The minimal polynomial of an Ising model with transverse fields on some sites on a triangle

Each site has a spin ½ with Pauli matrices X, Y, Z, and a string is a product of these. Without writing a matrix, find the lowest eigenvalue E₀ of
  (a) H = Z₁Z₂ + Z₁Z₃ + Z₂Z₃ − 2X₂
  (b) H = −2Z₁Z₂ − 2Z₁Z₃ − 2Z₂Z₃ − 2X₁ − 3X₃
  (c) H = 2Z₁Z₂ + 2Z₁Z₃ + 2Z₂Z₃ − X₂
  (d) H = −Z₁Z₂ + Z₁Z₃ − Z₂Z₃ − X₁ − 4X₃

Bounds are rounded outwards (lower ones down, upper ones up). Percentages come from the rounded numbers as printed, and are rounded up.

(a) In H², only commuting pairs leave cross terms:
  2(Z₁Z₂)(Z₁Z₃) = 2Z₂Z₃
  2(Z₁Z₂)(Z₂Z₃) = 2Z₁Z₃
  2(Z₁Z₃)(Z₂Z₃) = 2Z₁Z₂
  2(Z₁Z₃)(−2X₂) = −4Z₁X₂Z₃
Multiplying on,
  H² = 7 + 2Z₂Z₃ + 2Z₁Z₃ + 2Z₁Z₂ − 4Z₁X₂Z₃
  H³ = 6 + 11Z₁Z₂ + 19Z₁Z₃ + 11Z₂Z₃ − 18X₂ − 4Z₁X₂Z₃
  H⁴ = 77 + 36Z₂Z₃ + 36Z₁Z₃ + 36Z₁Z₂ − 56Z₁X₂Z₃ − 16X₂

Try H⁴ = a + bH + cH² + dH³. Four of the coefficients require
  X₂: −2b − 18d = −16
  Z₁X₂Z₃: −4c − 4d = −56
  constant: a + 7c + 6d = 77
  Z₁Z₃: b + 2c + 19d = 36
The only solution is a = −21, b = 8, c = 14, d = 0, and it fits every string. No lower degree works, so the eigenvalues are exactly the roots of x⁴ − 14x² − 8x + 21 = (x − 1)(x + 3)(x² − 2x − 7). The factor x² − 2x − 7 first vanishes at 1 − 2√2 ≈ −1.83. The lowest root is −3.

Dividing out that root leaves q(x) = x³ − 3x² − 5x + 7, with q(E₀) = −32, and the projector on the lowest level is
  q(H)/q(E₀) = (1/4)[1 − Z₁Z₃ + X₂ − Z₁X₂Z₃].
Its trace is 8·(1/4) = 2, the number of ground states, and each coefficient in the bracket is that string's mean over them. As a check, ⟨H⟩ = −1 − 2 = −3.

(b) The cross terms are
  2(−2Z₁Z₂)(−2Z₁Z₃) = 8Z₂Z₃
  2(−2Z₁Z₂)(−2Z₂Z₃) = 8Z₁Z₃
  2(−2Z₁Z₂)(−3X₃) = 12Z₁Z₂X₃
  2(−2Z₁Z₃)(−2Z₂Z₃) = 8Z₁Z₂
  2(−2Z₂Z₃)(−2X₁) = 8X₁Z₂Z₃
  2(−2X₁)(−3X₃) = 12X₁X₃
Multiplying on,
  H² = 25 + 8Z₂Z₃ + 8Z₁Z₃ + 12Z₁Z₂X₃ + 8Z₁Z₂ + 8X₁Z₂Z₃ + 12X₁X₃
  H³ = −48 − 118Z₁Z₂ − 82Z₁Z₃ − 98Z₂Z₃ − 102X₁ − 123X₃ − 16X₁Z₂Z₃ − 24Z₁Z₂X₃ + 24Y₁Y₃
  H⁴ = 1169 + 528Z₂Z₃ + 528Z₁Z₃ + 600Z₁Z₂X₃ + 528Z₁Z₂ + 400X₁Z₂Z₃ + 600X₁X₃ + 128X₁ + 192X₃

Try H⁴ = a + bH + cH² + dH³. Four of the coefficients require
  X₁X₃: 12c = 600
  Y₁Y₃: 24d = 0
  X₁: −2b − 102d = 128
  constant: a + 25c − 48d = 1169
The only solution is a = −81, b = −64, c = 50, d = 0, which fits every string and gives x⁴ − 50x² + 64x + 81. At x = −7.56 − u, it is u⁴ + 30.24u³ + 292.9216u² + 908.32…u + 6.01…, which has no zero for u ≥ 0, and at x = −7.55 it has the other sign, about −3.04. So the lowest root lies between −7.56 and −7.55.

For comparison, take the state (unnormalized, with Z = 1 on ↑):
  7|↑↑↑⟩ + 2|↑↑↓⟩ + 2|↓↑↑⟩ + |↓↑↓⟩ on sites 1, 2 and 3, with ⟨X₁⟩ = ⟨X₃⟩ = 16/29, ⟨Z₁Z₂⟩ = ⟨Z₂Z₃⟩ = 24/29, ⟨Z₁Z₃⟩ = 21/29
This gives ⟨H⟩ = −2·(24/29) − 2·(21/29) − 2·(24/29) − 2·(16/29) − 3·(16/29) = −218/29 ≤ −7.5172. So −7.56 ≤ E₀ ≤ −7.55, and that state misses at most 0.57% of E₀.

(c) The cross terms are
  2(2Z₁Z₂)(2Z₁Z₃) = 8Z₂Z₃
  2(2Z₁Z₂)(2Z₂Z₃) = 8Z₁Z₃
  2(2Z₁Z₃)(2Z₂Z₃) = 8Z₁Z₂
  2(2Z₁Z₃)(−X₂) = −4Z₁X₂Z₃
Multiplying on,
  H² = 13 + 8Z₂Z₃ + 8Z₁Z₃ + 8Z₁Z₂ − 4Z₁X₂Z₃
  H³ = 48 + 58Z₁Z₂ + 62Z₁Z₃ + 58Z₂Z₃ − 21X₂ − 8Z₁X₂Z₃
  H⁴ = 377 + 336Z₂Z₃ + 336Z₁Z₃ + 336Z₁Z₂ − 104Z₁X₂Z₃ − 64X₂

Try H⁴ = a + bH + cH² + dH³. Four of the coefficients require
  X₂: −b − 21d = −64
  Z₁X₂Z₃: −4c − 8d = −104
  constant: a + 13c + 48d = 377
  Z₁Z₃: 2b + 8c + 62d = 336
The only solution is a = 39, b = 64, c = 26, d = 0, which fits every string and gives x⁴ − 26x² − 64x − 39 = (x + 1)(x + 3)(x² − 4x − 13). The factor x² − 4x − 13 first vanishes at 2 − √17 ≈ −2.12. The lowest root is −3.

Now q(x) = x³ − 3x² − 17x − 13, with q(E₀) = −16, and
  q(H)/q(E₀) = (1/4)[1 − Z₁Z₃ + X₂ − Z₁X₂Z₃].
Its trace is 8·(1/4) = 2. As a check, ⟨H⟩ = 2·(−1) − 1 = −3.

(d) The cross terms are
  2(−Z₁Z₂)(Z₁Z₃) = −2Z₂Z₃
  2(−Z₁Z₂)(−Z₂Z₃) = 2Z₁Z₃
  2(−Z₁Z₂)(−4X₃) = 8Z₁Z₂X₃
  2(Z₁Z₃)(−Z₂Z₃) = −2Z₁Z₂
  2(−Z₂Z₃)(−X₁) = 2X₁Z₂Z₃
  2(−X₁)(−4X₃) = 8X₁X₃
Multiplying on,
  H² = 20 − 2Z₂Z₃ + 2Z₁Z₃ + 8Z₁Z₂X₃ − 2Z₁Z₂ + 2X₁Z₂Z₃ + 8X₁X₃
  H³ = 6 − 56Z₁Z₂ + 24Z₁Z₃ − 26Z₂Z₃ − 54X₁ − 96X₃ + 2X₁Z₂Z₃ + 8Z₁Z₂X₃ − 8Y₁Y₃
  H⁴ = 544 − 88Z₂Z₃ + 88Z₁Z₃ + 320Z₁Z₂X₃ − 88Z₁Z₂ + 80X₁Z₂Z₃ + 320X₁X₃ − 8X₁ − 32X₃

Try H⁴ = a + bH + cH² + dH³. Four of the coefficients require
  X₁X₃: 8c = 320
  Y₁Y₃: −8d = 0
  X₁: −b − 54d = −8
  constant: a + 20c + 6d = 544
The only solution is a = −256, b = 8, c = 40, d = 0, which fits every string and gives x⁴ − 40x² − 8x + 256. At x = −5.48 − u, it is u⁴ + 21.92u³ + 140.1824u² + 227.86…u + 0.448…, and at x = −5.47 it is about −1.82. So the lowest root lies between −5.48 and −5.47.

For comparison, take the state:
  5|↑↑↑⟩ + 5|↑↑↓⟩ + 3|↓↑↑⟩ + 2|↓↑↓⟩ on sites 1, 2 and 3, with ⟨X₁⟩ = 50/63, ⟨X₃⟩ = 62/63, ⟨Z₁Z₂⟩ = 37/63, ⟨Z₁Z₃⟩ = −5/63, ⟨Z₂Z₃⟩ = 5/63
This gives ⟨H⟩ = −37/63 − 5/63 − 5/63 − 50/63 − 4·(62/63) = −115/21 ≤ −5.4761. So −5.48 ≤ E₀ ≤ −5.4761, and that state misses at most 0.072% of E₀.